Weighted cluster bounds for the t–Jz model on the body-centred cubic lattice at n = 5/6

Spin-½ electrons move on an infinite three-dimensional lattice, and the operators c are projected so that no site is doubly occupied. The bond vectors, in the lattice basis, are (1,0,0), (0,1,0), (0,0,1), (1,1,1). Each site has eight bonds.

  H = Σ_bonds [−t T_ij + Jz(Sᶻ_i Sᶻ_j − (1/4) n_i n_j)],

with T_ij = Σ_σ (c†_iσ c_jσ + h.c.), n_i = n_i↑ + n_i↓ and S_i the spin at i. Here t = 1 and Jz = 1. There are n = 5/6 electrons per site, with any magnetization, and e is the ground-state energy per site. How well do clusters of 2 to 10 sites bound e from below?

Bounds are rounded outwards (lower ones down, upper ones up), and a tiny safety margin can shift even round values. Gaps and percentages come from the printed numbers.

Single bonds. First write H as a sum of two-site operators h.
  4 per cell: h = −T_12 + Sᶻ_1 Sᶻ_2 − 0.25 n_1 n_2. With N = 0 to 2 electrons the lowest levels are 0, −1 and −0.5.
A bond holds N = 5/3 on average, and the cheapest mixture has N = 1 and 2, with weights 1/3 and 2/3, so e ≥ 4 × [1/3 × (−1) + 2/3 × (−0.5)] ≥ −2.6667.

Upper bounds come from trial states. Uncorrelated sites, filled at random, have energy −25/36. A Fermi sea with one fixed spin direction on each site (a net spin of 0.22 per site) gives e ≤ −1.5682. Separate rods holding 7/12 of the bonds, in matrix-product states of bond dimension 20, give e ≤ −1.5032. A gap is the distance from a lower bound to −1.5682, relative to the energy −25/36 + 1.5682 ≈ 0.8738 gained over the uncorrelated sites.

Anderson's clusters. Averaging a ground state over the lattice's symmetries keeps its energy and gives equivalent terms equal means. So if a cluster operator h has the same total coefficient, for each type of term, as one cell of H − μ Σ n_i, then e − (5/6)μ = ⟨h⟩, which is at least the lowest level λ of h over all sectors of particle number and Sᶻ. Each bound has its own best μ, and a cluster's means refer to a mixture of the lowest states of h with the right density. The table gives the lower bound on e when each total is shared equally, and when the shares are optimized. Sites are named by position, so 100 is the site at (1,0,0).
row | sites | shape | bonds | largest sector | equal weights | optimized | gap | seconds
(a) | 000 001 011 | path | 2 | 6 | −2.6862 | −2.6667 | 126% | <0.1
(b) | 000 001 011 111 | 4-ring | 4 | 12 | −2.4575 | −2.4575 | 102% | <0.1
(c) | 000 001 010 111 | star | 3 | 12 | −2.5537 | −2.4852 | 105% | 0.1
(d) | 000 001 010 011 111 | three 4-rings | 6 | 30 | −2.3786 | −2.3741 | 92% | 0.1
(e) | 000 001 011 101 112 | star | 4 | 30 | −2.4680 | −2.3334 | 88% | 0.1
(f) | 000 001 011 101 111 112 | six 4-rings | 8 | 90 | −2.2321 | −2.2153 | 74% | 0.2
(g) | 000 011 101 110 111 222 | star | 5 | 90 | −2.3507 | −2.2001 | 72% | 0.2
(h) | 000 001 010 011 101 111 112 | eight 4-rings | 10 | 210 | −2.1847 | −2.1628 | 68% | 0.5
(i) | 000 011 101 111 121 211 222 | star | 6 | 210 | −2.2112 | −2.1112 | 62% | 0.6
(j) | 000 001 010 011 100 101 110 111 | twelve 4-rings | 13 | 560 | −2.1574 | −2.1174 | 63% | 2
(k) | 000 011 101 110 111 112 121 211 | star | 7 | 560 | −2.0944 | −2.0477 | 55% | 3
(l) | 000 001 002 011 012 101 102 111 112 | 15 4-rings | 15 | 1680 | −2.1184 | −2.0701 | 57% | 6
(m) | 000 011 101 110 111 112 121 211 222 | star | 8 | 1680 | −2.0001 | −2.0001 | 49% | 6
(n) | 000 001 002 011 012 101 102 111 112 113 | 18 4-rings | 17 | 4200 | −2.1028 | −2.0480 | 55% | 15
(o) | 000 001 011 101 110 111 112 121 211 222 | six 4-rings, four dangling sites | 12 | 4200 | −2.0800 | −2.0001 | 49% | 27
With equal weights (e), (l), (n) and (o) each lose to some smaller cluster. At equal size, optimized (e) beats (d), (g) beats (f), (i) beats (h), (k) beats (j), (m) beats (l) and (o) beats (n) despite having fewer bonds.

Number the sites as listed, from 1. Row (c) has bonds 12 13 14. Its optimized weights, at μ = 2.91, round to
  h = −4(T_12 + T_13 + T_14)/3 + 4(Sᶻ_1 Sᶻ_2 + Sᶻ_1 Sᶻ_3 + Sᶻ_1 Sᶻ_4)/3 − (n_1 n_2 + n_1 n_3 + n_1 n_4)/3 − 1.88 n_1 − 1.03(n_2 + n_3 + n_4)/3.
With 0, 1, 2, … electrons the lowest levels are about 0.00, −3.55, −4.67, −4.910, −4.910. The proved minimum gives e ≥ −4.9102 + 2.91 × 5/6 = −2.4852.

Row (f) has bonds 12 15 23 24 26 35 45 56. Its optimized weights, at μ = 0.57, round to
  h = −4(T_12 + T_15 + T_23 + T_24 + T_26 + T_35 + T_45 + T_56)/8 + 4(Sᶻ_1 Sᶻ_2 + Sᶻ_1 Sᶻ_5 + Sᶻ_2 Sᶻ_3 + Sᶻ_2 Sᶻ_4 + Sᶻ_2 Sᶻ_6 + Sᶻ_3 Sᶻ_5 + Sᶻ_4 Sᶻ_5 + Sᶻ_5 Sᶻ_6)/8 − (n_1 n_2 + n_1 n_5 + n_2 n_3 + n_2 n_4 + n_2 n_6 + n_3 n_5 + n_4 n_5 + n_5 n_6)/8 + 0.17(n_1 + n_3 + n_4 + n_6)/4 − 0.74(n_2 + n_5)/2.
The levels are about 0.00, −1.59, −2.687, −2.60, −2.56, −2.690, −2.57. The proved minimum gives e ≥ −2.6903 + 0.57 × 5/6 = −2.2153.

Row (g) has bonds 15 25 35 45 56. Its optimized weights, at μ = 1.2, round to
  h = −4(T_15 + T_25 + T_35 + T_45 + T_56)/5 + 4(Sᶻ_1 Sᶻ_5 + Sᶻ_2 Sᶻ_5 + Sᶻ_3 Sᶻ_5 + Sᶻ_4 Sᶻ_5 + Sᶻ_5 Sᶻ_6)/5 − (n_1 n_5 + n_2 n_5 + n_3 n_5 + n_4 n_5 + n_5 n_6)/5 − 1.2 n_5.
The levels are about 0.00, −2.49, −3.200, −3.200, −3.200, −3.200, −3.200. The proved minimum gives e ≥ −3.2001 + 1.2 × 5/6 = −2.2001.

Row (k) has bonds 15 25 35 45 56 57 58. In its certificate, at μ = 0.29, h is the sum over rows of the coefficient times the average of the operators.
operators | equal share | mean at equal shares (uncertified) | optimized coefficient, rounded
n_i, total −0.29:
  n_1, n_2, n_3, n_4, n_6, n_7, n_8 | 7/8 | 0.86 | 0
  n_5 | 1/8 | 0.65 | −0.29
The terms that leave no choice add −4(T_15 + T_25 + T_35 + T_45 + T_56 + T_57 + T_58)/7 + 4(Sᶻ_1 Sᶻ_5 + Sᶻ_2 Sᶻ_5 + Sᶻ_3 Sᶻ_5 + Sᶻ_4 Sᶻ_5 + Sᶻ_5 Sᶻ_6 + Sᶻ_5 Sᶻ_7 + Sᶻ_5 Sᶻ_8)/7 − (n_1 n_5 + n_2 n_5 + n_3 n_5 + n_4 n_5 + n_5 n_6 + n_5 n_7 + n_5 n_8)/7.
The levels are about 0.00, −1.66, −2.288, −2.288, −2.288, −2.289, −2.289, −2.289, −2.290. The proved minimum gives e ≥ −2.2901 + 0.29 × 5/6 ≥ −2.0485. A separate certificate, not shown, has less rounded coefficients, and its own minimum over all particle numbers gives −2.0477. Equal weights let ⟨n_1⟩ exceed ⟨n_5⟩ by 0.21, and the optimum brings both to about 0.83.

Reweighting (k) gains 0.0467, or 8.9% of its gap at equal weights.

The gap 0.4795 of (k) splits among the terms of H by the difference of their uncertified means:
term | coefficient per site | mean in the bound | in the best trial state | part of the gap
T_ij | −4 | 0.1905 | 0.0988 | 0.367
Sᶻ_i Sᶻ_j | 4 | −0.1440 | −0.1217 | 0.089
n_i n_j | −1 | 0.7099 | 0.6860 | 0.024

Result: −2.0001 ≤ e ≤ −1.5682, a gap of 49%. The lower bound comes from row (m), by a separate certificate that is not shown.